Delsarte–Yudin bounds for 18 particles on the sphere S⁶ with the attractive–repulsive power law r³ − 2r²

N = 18 classical particles lie on the unit sphere in ℝ⁷, and r is the chord between two. The energy E sums r³ − 2r² over all 153 pairs, and E₀ is its minimum. Particles may coincide.

Bounds are rounded outwards (lower ones down, upper ones up). Gaps and the slack on the trial come from the printed bounds.

Write r³ − 2r² as f(t), with t = x·y = 1 − r²/2. The zonal polynomials of S⁶ are P₁ = t, P₂ = (7t² − 1)/6, P₃ = (3t³ − t)/2, P₄ = (33t⁴ − 18t² + 1)/16, P₅ = (143t⁵ − 110t³ + 15t)/48, … By the addition theorem, each structure factor S_k = 1 + (1/9) Σ_pairs P_k(t) is a sum of squares. For h = Σ c_k P_k,
E = 162 c₀ − 9 h(1) + Σ_pairs (f − h) + 9 Σ_(k≥1) c_k S_k,
so E₀ ≥ 162 c₀ − 9 h(1) if h ≤ f and c₁, c₂, … ≥ 0. Numerically f = −1.02 − 0.177 P₁ + 0.948 P₂ + 0.142 P₃ + 0.0480 P₄ + 0.0217 P₅ + 0.0115 P₆ + … The negative P₁ term rules out h = f.

Linear programs find h, and interval arithmetic proves h ≤ f. The dual optimum (uncertified) gives a particle w partners at each contact point t, and its first negative S_k shows the least degree worth trying next.
degree | t (w) with w ≥ 0.01 | f(t) | lower bound | next S_k ≤ −0.002 (k ≤ 14) | seconds
1 | 0.111 (17) | −1.185 | −181.4 | S₂ = −1.6 | 0.03
2 | 0.304 (17) | −1.142 | −174.68 | S₃ = −0.87 | 0.05
3 | 0.208 (15.3), 0.735 (1.7) | −1.174, −0.674 | −172.11 | – | 0.04

The best of 300 descents has, numerically, 2 kinds of site (12 + 6). Its pairs lie at t = −0.386 (×12), −0.290 (×12), −0.262 (×3), −0.075 (×6), 0.140 (×12), 0.166 (×12), 0.224 (×24), 0.260 (×24), 0.405 (×24), 0.438 (×12), 0.462 (×6), 0.463 (×6), where f = −0.9288, −1.016, −1.038, −1.147, −1.184, −1.182, −1.171, −1.159, −1.082, −1.056, −1.036, −1.035 (at the unrounded t). Its S_k start 3.9, 0.14, 0.12, 0.66, 1.2, 1.3. Its verified energy gives −172.11 ≤ E₀ ≤ −168.71. Random positions average −155.50, so the correlation energy (the amount that the upper bound saves) is 13.21. Relative to the correlation energy, the gap is 96% at degree 1, 45% at 2 and 26% at 3.

A short certificate is exactly
h = −1.0652 + 0.676 P₂ + 0.34 P₃,
with h ≤ f proved on 15 subintervals. It has h(1) = −0.0492 against f(1) = 0, so E₀ ≥ −172.12. Its slack on the trial is 3.41. From unrounded values, the S_k supply 35.9% of that, including S₂ (25.3%) and S₃ (10.6%). The table shares out the rest, assigning the trial's pairs to the nearest local minimum of f − h.
t | P₂, P₃ | f | h | pairs | share of slack
0.208 | −0.116, −0.091 | −1.1744 | −1.1745 | 153 | 64.1%
0.735 | 0.464, 0.228 | −0.6742 | −0.6743 | 0 | 0%

The same h gives E₀ ≥ −0.5326N² + 0.0246N for every N.
N | lower | upper
16 | −135.96 | −133.16
17 | −153.51 | −150.39
18 | −172.12 | −168.71
19 | −191.81 | −188.06
20 | −212.55 | −208.49